The ground-state spin of Cu₉Fe₂ as an 11-site fragment of the face-centred cubic lattice

Sites 1, 2 are Fe³⁺ (s = 5/2); sites 3…11 are Cu²⁺ (s = 1/2). H = Σ J Sᵢ·Sⱼ over 24 bonds (model values, cm⁻¹):
J = 60 on 1–9, 2–10
J = 40 on 4–7, 4–9, 4–10, 7–9, 7–10, 9–11, 10–11
J = 20 on 1–3, 1–4, 1–6, 1–7, 2–4, 2–5, 2–7, 2–8, 7–11
J = 10 on 3–6, 3–9, 5–8, 5–10, 6–9, 8–10
Without diagonalizing, which total spin from 1/2 to 19/2 has the least energy E(S)? M is the total Sᶻ.

Bounds are rounded outwards (lower ones down, upper ones up). Differences and the percentage come from the printed bounds.

Lieb–Mattis fails on the loop 1–3–6–1, with its 3 antiferromagnetic bonds. A best collinear state turns 3…10 down and frustrates 11 bonds, for an energy −440 + 2×65 = −310 and |M| = 3/2.

S(A) sums the spins on the sites A, and a ⊗ b → c gives the sizes of two spins and of their sum. In a coupled state Sᵢ acts as gᵢS(A) (projection theorem), with g = 1 at first. Joining A to B adds the energy K times the product S(A)·S(B), where K = Σ J gᵢgⱼ over the bonds between them:
  Align S(1,11) to 3: g = 1/6 for s = 1/2 and 5/6 for s = 5/2.
  Align S(3,6,9) to 3/2: g = 1/3, inner bonds 3×10×0.25 = 7.5.
  Align S(4,7) to 1: g = 1/2, inner bonds 40×0.25 = 10.
  Align S(5,8,10) to 3/2: g = 1/3, inner bonds 3×10×0.25 = 7.5.
  S(1,11) with S(3,6,9), 3 ⊗ 3/2 → 3/2: product (3.75 − 12 − 3.75)/2 = −6, K = 2×20×(1/3)×(5/6) + 60×(1/3)×(5/6) + 40×(1/6)×(1/3) = 30, energy −180; g scales by (12 − 6)/3.75 = 8/5 and −3/5.
  S₂ with S(5,8,10), 5/2 ⊗ 3/2 → 1: product (2 − 8.75 − 3.75)/2 = −5.25, K = 2×20×(1/3) + 60×(1/3) = 100/3, energy −175; g scales by (8.75 − 5.25)/2 = 7/4 and −3/4.
  S(1,3,6,9,11) with S(2,5,8,10), 3/2 ⊗ 1 → 5/2: product (8.75 − 3.75 − 2)/2 = 1.5, K = 40×(−1/4)×(4/15) = −8/3, energy −4; g scales by (3.75 + 1.5)/8.75 = 3/5 and 2/5.
  S(1,2,3,5,6,8,9,10,11) with S(4,7), 5/2 ⊗ 1 → 3/2: product (3.75 − 8.75 − 2)/2 = −3.5, K = 2×20×(1/2)×(4/5) + 2×20×(1/2)×(7/10) + 2×40×(−3/25)×(1/2) + 2×40×(−1/10)×(1/2) + 20×(4/25)×(1/2) = 22.8, energy −79.8.
So min E ≤ 2×7.5 + 10 − 180 − 175 − 4 − 79.8 = −413.8, with S = 3/2. A matrix-product state certifies E(3/2) ≤ −422.86. Any sector with a lower bound above that is out.

Split H − 60M into solvable pieces, whose minima add up to a lower bound. M′ is a piece's own M:
  3 S₁·S₉ is least at 5/2 ⊗ 1/2 → 2: 3×(−1.75) = −5.25; likewise S₂·S₁₀
  5 S₉·S₁₁ − 5M′ is least at 1/2 ⊗ 1/2 → 0: 5×(−0.75) − 5×0 = −3.75; likewise S₁₀·S₁₁
  2 S₁·S(3,4,6,7) − 5M′ is least at 5/2 ⊗ 2 → 3/2: 2×(−5.5) − 5×(3/2) = −18.5; likewise S₂·S(4,5,7,8)
  4 S₁·S(3,4,6,9) − 10M′ is least at 5/2 ⊗ 2 → 3/2: 4×(−5.5) − 10×(3/2) = −37; likewise S₂·S(4,5,8,10)
  4 S₁·S(3,6,7,9) − 10M′ is least at 5/2 ⊗ 2 → 3/2: 4×(−5.5) − 10×(3/2) = −37; likewise S₂·S(5,7,8,10)
  5 S₉·S(1,11) is least at 1/2 ⊗ 3 → 5/2: 5×(−2) = −10; likewise S₁₀·S(2,11)
  10 S₉·S(1,4,11) is least at 1/2 ⊗ 7/2 → 3: 10×(−2.25) = −22.5; likewise S₁₀·S(2,4,11)
  10 S₉·S(1,4,7,11) is least at 1/2 ⊗ 4 → 7/2: 10×(−2.5) = −25; likewise S₁₀·S(2,4,7,11)
  3 S(4,7,9)² is least at spin 1/2: 3×0.75 = 2.25; likewise S(4,7,10)²
  5 S(7,9,11)² is least at spin 1/2: 5×0.75 = 3.75; likewise S(7,10,11)²
  5 S(1,3,6,9)² − 20M′ is least at spin 1: 5×2 − 20×1 = −10; likewise S(2,5,8,10)²
  7 S(1,4,7,9)² − 15M′ is least at spin 1: 7×2 − 15×1 = −1; likewise S(2,4,7,10)²
Bonds in several pieces get their full J: 10 + 2×4 + 2 = 20 on 1–3; 14 + 4 + 2 = 20 on 1–4, 1–7; 14 + 3×10 + 5 + 2×4 + 3 = 60 on 1–9; 2×14 + 2×6 = 40 on 4–7; 14 + 2×10 + 6 = 40 on 4–9, 7–9; 2×10 = 20 on 7–11; 3×10 + 2×5 = 40 on 9–11 (and bonds equivalent by symmetry). The pieces' fields total 20 + 15 + 2×10 + 5 = 60 on 1, 2, 9, 10; 20 + 2×10 + 5 = 45 on 3, 5, 6, 8; 2×15 + 2×10 + 2×5 = 60 on 4, 7; 2×5 = 10 on 11. The field missing on single spins costs at most 4×15×(1/2) + 50×(1/2) = 55. Subtract the squares' s(s+1) terms, 300. The sum is −2×5.25 − 2×3.75 − 2×18.5 − 2×37 − 2×37 − 2×10 − 2×22.5 − 2×25 + 2×2.25 + 2×3.75 − 2×10 − 2×1 − 55 − 300 = −683, so at M = S, E(S) ≥ −683 + 60S. That reaches −422.86 at S ≈ 4.34, and excludes S ≥ 9/2.

A moment bound minimizes ⟨H⟩ requiring only ⟨O†O⟩ ≥ 0 for spin polynomials O of a given degree (at degree 3, scalars and vectors on connected sites), and that S² acts as S(S+1) in the moments used. Optimality adds two facts about a sector's lowest state: ⟨[H, Sᵢ·Sⱼ×Sₖ]⟩ = 0, and ⟨[O, [H, O]]⟩ ≥ 0 for O = Σ c Sᵢ·Sⱼ. Certified bounds on E(S) (costs are for S = 3/2), with a dash where one wasn't run:
S | multiplets | degree 1 (22 moments, <0.1 s) ≥ | degree 2 (309, 0.2 s) ≥ | + optimality (309, 0.5 s) ≥ | + degree 3 (1385, 2 s) ≥ | trial ≤
1/2 | 252 | −599.96 | −395.93 | −395.56 | −394.85 | −394.82
3/2 | 419 | −588.82 | −423.33 | −423.17 | −422.87 | −422.86
5/2 | 482 | −566.85 | −396.65 | −395.83 | −393.02 | −392.78
7/2 | 464 | −533.87 | −356.84 | – | – | –
9/2 | 382 | −489.58 | −305.21 | – | – | –
The spins not listed are already excluded.

Degree 1 removes none; degree 2 removes S = 1/2, 5/2 and 7/2. E(3/2) is enclosed to 0.01 cm⁻¹ (0.0024% of 422.86). So the ground state has S = 3/2, as the collinear state suggests. The lowest level of another spin lies between −394.85 + 422.86 = 28.01 and −394.82 + 422.87 = 28.05 cm⁻¹ higher.

Uncertified mean ⟨Sᶻᵢ⟩ at M = S = 3/2 in the last relaxation (trial state in brackets): 1.61 (1.61) on {1,2}, −0.26 (−0.26) on {3,5,6,8}, −0.29 (−0.29) on {4}, −0.30 (−0.30) on {7}, −0.24 (−0.24) on {9,10}, 0.41 (0.41) on {11}. Over all sites they add up to M, apart from rounding.